Bound states of a network with five attractive vertices and two leads

The wires are AB, AD, BD, CF, EF of length 1; AC, BE, CD, DF of length 2. Half-infinite leads start at D and F. A continuous ψ has the energy ∫ψ′² + Σαψ(vertex)², with α = −1 at B, C, D, E and F; α = 0 at A. Count the levels λ = −κ² below the continuum, and bound them.

Bounds on λ and κ are rounded outwards (lower ones down, upper ones up), and for the supersolution κ coth κℓ is rounded down and κ/sinh κℓ up. Percentages and factors come from the printed bounds, and are rounded up.

For given vertex values, named after the vertices, the least energy is approached with ψ linear on the wires and nearly constant on the leads:

5A²/2 + 3B²/2 + C² + 2D² + E²/2 + 3F²/2 − 2AB − AC − 2AD − 2BD − BE − CD − 2CF − DF − 2EF
= (1/2)(E − B − 2F)² + (5/2)(A − 2B/5 − C/5 − 2D/5)² + (3/5)(B − C/3 − 7D/3 − 5F/3)² + (5/6)(C − 7D/5 − 8F/5)² − (33/10)(D + 47F/33)² + (79/33)F².

With one negative square, there is exactly one negative level.

Cutting every wire at its midpoint lowers all levels, and forcing ψ = 0 at a vertex's neighbours raises the lowest. Either way, each attractive vertex is left at the centre of a star, whose κ solves one equation.

vertex | cut star | pinned star
B | κ[2 tanh(κ/2) + tanh(κ)] = 1, κ ≤ 0.745 | unbound: Σ1/ℓ = 5/2 ≥ 1
C | κ[tanh(κ/2) + 2 tanh(κ)] = 1, κ ≤ 0.67 | unbound: Σ1/ℓ = 2 ≥ 1
D | κ[1 + 2 tanh(κ/2) + 2 tanh(κ)] = 1, κ ≤ 0.442 | unbound: Σ1/ℓ = 3 ≥ 1
E | κ[tanh(κ/2) + tanh(κ)] = 1, κ ≤ 0.888 | unbound: Σ1/ℓ = 3/2 ≥ 1
F | κ[1 + 2 tanh(κ/2) + tanh(κ)] = 1, κ ≤ 0.509 | unbound: Σ1/ℓ = 5/2 ≥ 1

So λ₁ ≥ −0.789. No pinned star binds, though the network does.

For given vertex values, the least energy plus κ²∫ψ² is a quadratic form. Its matrix Q has the diagonal α + κ×(leads) + Σκ coth κℓ and the off-diagonals −κ/sinh κℓ. At κ = 0.62, (κ coth κℓ, κ/sinh κℓ) is (1.124, 0.939) for ℓ = 1; (0.733, 0.392) for ℓ = 2. Rounded down and applied to (22, 32, 32, 23, 52, 34), Q gives

A: 2.981×22 − 0.939×(32 + 23) − 0.392×32 = 1.393
B: 1.981×32 − 0.939×(22 + 23) − 0.392×52 = 0.753
C: 1.590×32 − 0.392×(22 + 23) − 0.939×34 = 1.314
D: 3.334×23 − 0.939×(22 + 32) − 0.392×(32 + 34) = 0.104
E: 0.857×52 − 0.392×32 − 0.939×34 = 0.094
F: 2.601×34 − 0.939×(32 + 52) − 0.392×23 = 0.542

Such a positive vector with no negative row (a supersolution) makes Q positive semidefinite, so λ₁ ≥ −0.3844. In general Q has one negative pivot for each level below −κ². Take the pivots from A to F.

At κ = 0.612 they are 2.97, 1.67, 1.52, 1.85, 0.707, 0.013, and at 0.611 the negative one is F's −7.7×10⁻⁵, so −0.3746 ≤ λ₁ ≤ −0.3733.

Against that upper bound, κ² of the deepest cut star overstates the binding energy by at most a factor of 2.2, and the supersolution, with κ set just above the numerical ground state's, overstates it by at most 3.0%.

With R the inverse of the zero-energy form's matrix, changing one α by −1/Rᵥᵥ makes that form singular, and a level passes through zero.

vertex | α | Rᵥᵥ | the count becomes
A | 0 | 47/79 | 2 for α < −79/47 ≈ −1.68
B | −1 | 60/79 | 2 for α < −139/60 ≈ −2.32
C | −1 | 53/79 | 2 for α < −132/53 ≈ −2.49
D | −1 | 43/79 | 2 for α < −122/43 ≈ −2.84
E | −1 | 114/79 | 2 for α < −193/114 ≈ −1.69
F | −1 | 33/79 | 2 for α < −112/33 ≈ −3.39